Weighted cluster bounds for the t–J model on the simple cubic lattice at n = 1/2

Spin-½ electrons move on an infinite three-dimensional lattice, and the operators c are projected so that no site is doubly occupied. The bond vectors, in the lattice basis, are (1,0,0), (0,1,0), (0,0,1). Each site has six bonds.

  H = Σ_bonds [−t T_ij + J(S_i·S_j − (1/4) n_i n_j)],

with T_ij = Σ_σ (c†_iσ c_jσ + h.c.), n_i = n_i↑ + n_i↓ and S_i the spin at i. Here t = 1 and J = 1. There are n = 1/2 electrons per site, and e is the ground-state energy per site. How well do clusters of 2 to 10 sites bound e from below?

Bounds are rounded outwards (lower ones down, upper ones up), and a tiny safety margin can shift even round values. Unless stated otherwise, gaps and percentages come from the printed numbers.

Single bonds. First write H as a sum of two-site operators h.
  3 per cell: h = −T_12 + S_1·S_2 − 0.25 n_1 n_2. With N = 0 to 2 electrons the lowest levels are 0, −1 and −1.
A bond holds N = 1 on average, and that level lies on the levels' lower convex hull, so e ≥ 3 × [−1] = −3.0000.

Upper bounds come from trial states. Uncorrelated sites, filled at random, have energy −0.1875. A Fermi sea with one fixed spin direction on each site (a net spin of 0.25 per site) gives e ≤ −1.0014. Separate rods holding 2/3 of the bonds, in matrix-product states of bond dimension 120, give e ≤ −1.1405. A gap is the distance from a lower bound to −1.1405, relative to the energy −0.1875 + 1.1405 = 0.9530 gained over the uncorrelated sites.

Anderson's clusters. Averaging a ground state over the lattice's symmetries keeps its energy and gives equivalent terms equal means. So if a cluster operator h has the same total coefficient, for each type of term, as one cell of H − μ Σ n_i, then e − 0.5μ = ⟨h⟩, which is at least the lowest level λ of h over all sectors of particle number and Sᶻ. Each bound has its own best μ, and a cluster's means refer to a mixture of the lowest states of h with the right density. The table gives the lower bound on e when each total is shared equally, and when the shares are optimized. Sites are named by position, so 100 is the site at (1,0,0).
row | sites | shape | bonds | largest sector | equal weights | optimized | gap | seconds
(a) | 000 001 010 | path | 2 | 6 | −2.5607 | −2.5293 | 146% | <0.1
(b) | 000 001 010 011 | 4-ring | 4 | 12 | −2.5293 | −2.5293 | 146% | <0.1
(c) | 000 001 010 100 | star | 3 | 12 | −2.5616 | −2.5001 | 143% | <0.1
(d) | 000 001 010 011 100 | 4-ring, one dangling site | 5 | 30 | −2.2844 | −2.2453 | 116% | <0.1
(e) | 001 010 011 012 021 | star | 4 | 30 | −2.2287 | −2.1768 | 109% | <0.1
(f) | 000 001 010 011 100 101 | two 4-rings | 7 | 90 | −2.1493 | −2.0660 | 97% | 0.1
(g) | 001 010 011 012 021 111 | star | 5 | 90 | −2.0053 | −1.9602 | 86% | 0.1
(h) | 000 001 010 011 100 101 110 | three 4-rings | 9 | 210 | −1.9448 | −1.9386 | 84% | 0.2
(i) | 011 101 110 111 112 121 211 | star | 6 | 210 | −1.8413 | −1.8007 | 69% | 0.3
(j) | 000 001 010 011 100 101 110 111 | six 4-rings | 12 | 560 | −1.8649 | −1.8649 | 76% | 0.2
(k) | 011 012 101 110 111 112 121 211 | 4-ring, four dangling sites | 8 | 560 | −2.0762 | −1.7989 | 69% | 0.9
(l) | 000 001 002 010 011 100 101 110 111 | six 4-rings, one dangling site | 13 | 1680 | −1.8456 | −1.8162 | 71% | 1
(m) | 010 011 012 101 110 111 112 121 211 | two 4-rings, three dangling sites | 10 | 1680 | −1.9817 | −1.7941 | 69% | 3
(n) | 000 001 002 010 011 012 100 101 110 111 | seven 4-rings | 15 | 4200 | −1.8564 | −1.7858 | 68% | 4
(o) | 010 011 012 021 101 110 111 112 121 211 | three 4-rings, two dangling sites | 12 | 4200 | −1.9180 | −1.7588 | 65% | 6
With equal weights (c), (j), (k), (l), (m), (n) and (o) each lose to some smaller cluster. Optimized, (i) with 7 sites beats every equal-weight row. At equal size, optimized (c) beats (b), (e) beats (d), (g) beats (f), (i) beats (h), (k) beats (j), (m) beats (l) and (o) beats (n) despite having fewer bonds.

Number the sites as listed, from 1. Row (a) has bonds 12 13. Its optimized weights, at μ = −3, round to
  h = −3(T_12 + T_13)/2 + 3(S_1·S_2 + S_1·S_3)/2 − 0.75(n_1 n_2 + n_1 n_3)/2 + 1.5 n_1 + 1.5(n_2 + n_3)/2.
With 0, 1, 2, … electrons the lowest levels are about 0.00, −1.029, −1.029, 0.75. The proved minimum gives e ≥ −1.0293 − 3 × 0.5 = −2.5293.

Row (f) has bonds 12 13 15 24 26 34 56. Its optimized weights, at μ = −1.31, round to
  h = −0.46 T_12 − 1.99(T_13 + T_15 + T_24 + T_26)/4 − 0.55(T_34 + T_56)/2 + 0.46 S_1·S_2 + 2.34(S_1·S_3 + S_1·S_5 + S_2·S_4 + S_2·S_6)/4 + 0.2(S_3·S_4 + S_5·S_6)/2 + 0.02 n_1 n_2 − 0.63(n_1 n_3 + n_1 n_5 + n_2 n_4 + n_2 n_6)/4 − 0.14(n_3 n_4 + n_5 n_6)/2 + 0.65(n_1 + n_2)/2 + 0.66(n_3 + n_4 + n_5 + n_6)/4.
The levels are about 0.00, −0.83, −1.411, −1.413, −1.408, −1.14, −0.75. The proved minimum gives e ≥ −1.4126 − 1.31 × 0.5 = −2.0676. A separate certificate, not shown, has less rounded coefficients, and its own minimum over all particle numbers gives −2.0660.

Row (g) has bonds 13 23 34 35 36. Its optimized weights, at μ = −0.53, round to
  h = −3(T_13 + T_23 + T_34 + T_35 + T_36)/5 + 3(S_1·S_3 + S_2·S_3 + S_3·S_4 + S_3·S_5 + S_3·S_6)/5 − 0.75(n_1 n_3 + n_2 n_3 + n_3 n_4 + n_3 n_5 + n_3 n_6)/5 − 0.19(n_1 + n_2 + n_4 + n_5 + n_6)/5 + 0.72 n_3.
The levels are about 0.00, −1.05, −1.696, −1.688, −1.694, −1.670, −1.27. The proved minimum gives e ≥ −1.6959 − 0.53 × 0.5 = −1.9609. A separate certificate with less rounded coefficients gives −1.9602.

Row (m) has bonds 12 15 23 26 37 46 56 67 68 69. In its certificate, at μ = −0.63, h is the sum over rows of the coefficient times the average of the operators.
operators | equal share | mean at equal shares (uncertified) | optimized coefficient, rounded
T_ij, total −3:
  T_12, T_23 | 1/5 | 0.52 | −0.11
  T_15, T_37 | 1/5 | 0.74 | −0.07
  T_26 | 1/10 | 0.32 | −0.54
  T_46, T_68, T_69 | 3/10 | 0.55 | −1.32
  T_56, T_67 | 1/5 | 0.35 | −0.96
S_i·S_j, total 3:
  S_1·S_2, S_2·S_3 | 1/5 | −0.12 | 0.11
  S_1·S_5, S_3·S_7 | 1/5 | −0.07 | 0.06
  S_2·S_6 | 1/10 | −0.04 | 0.54
  S_4·S_6, S_6·S_8, S_6·S_9 | 3/10 | −0.10 | 1.35
  S_5·S_6, S_6·S_7 | 1/5 | −0.05 | 0.94
n_i n_j, total −0.75:
  n_1 n_2, n_2 n_3 | 1/5 | 0.28 | −0.09
  n_1 n_5, n_3 n_7 | 1/5 | 0.17 | −0.06
  n_2 n_6 | 1/10 | 0.34 | −0.17
  n_4 n_6, n_6 n_8, n_6 n_9 | 3/10 | 0.18 | −0.22
  n_5 n_6, n_6 n_7 | 1/5 | 0.30 | −0.21
n_i, total 0.63:
  n_1, n_3 | 2/9 | 0.57 | 0.09
  n_2 | 1/9 | 0.58 | 0.09
  n_4, n_8, n_9 | 1/3 | 0.37 | −0.12
  n_5, n_7 | 2/9 | 0.52 | −0.03
  n_6 | 1/9 | 0.61 | 0.6
The levels are about 0.00, −0.90, −1.437, −1.459, −1.478, −1.481, −1.483, −1.474, −1.434, −1.12. The proved minimum gives e ≥ −1.4830 − 0.63 × 0.5 = −1.7980. A separate certificate with less rounded coefficients gives −1.7941. Equal weights let ⟨T_15⟩ exceed ⟨T_26⟩ by 0.42, and the optimum brings both to about 0.48.

Reweighting (m) gains 0.1876, or 22% of its gap at equal weights. By the unrounded bounds of separate runs, reweighting only T_ij gives 35% of that gain, only n_i n_j gives 24%, only n_i gives 24% and only S_i·S_j gives 11%. Reweighting all but T_ij gives 72%, all but n_i n_j gives over 99%, all but n_i gives 78% and all but S_i·S_j gives 83%.

The gap 0.6536 of (m) splits among the terms of H by the difference of their uncertified means:
term | coefficient per site | mean in the bound | in the best trial state | part of the gap
T_ij | −3 | 0.4808 | 0.2798 | 0.603
S_i·S_j | 3 | −0.0645 | −0.0440 | 0.062
n_i n_j | −0.75 | 0.2111 | 0.2255 | −0.011

Result: −1.7588 ≤ e ≤ −1.1405, a gap of 65%. The lower bound comes from row (o), by a separate certificate that is not shown. The best mean-field energy found, −1.0014, is too high by 0.1391 to 0.7574.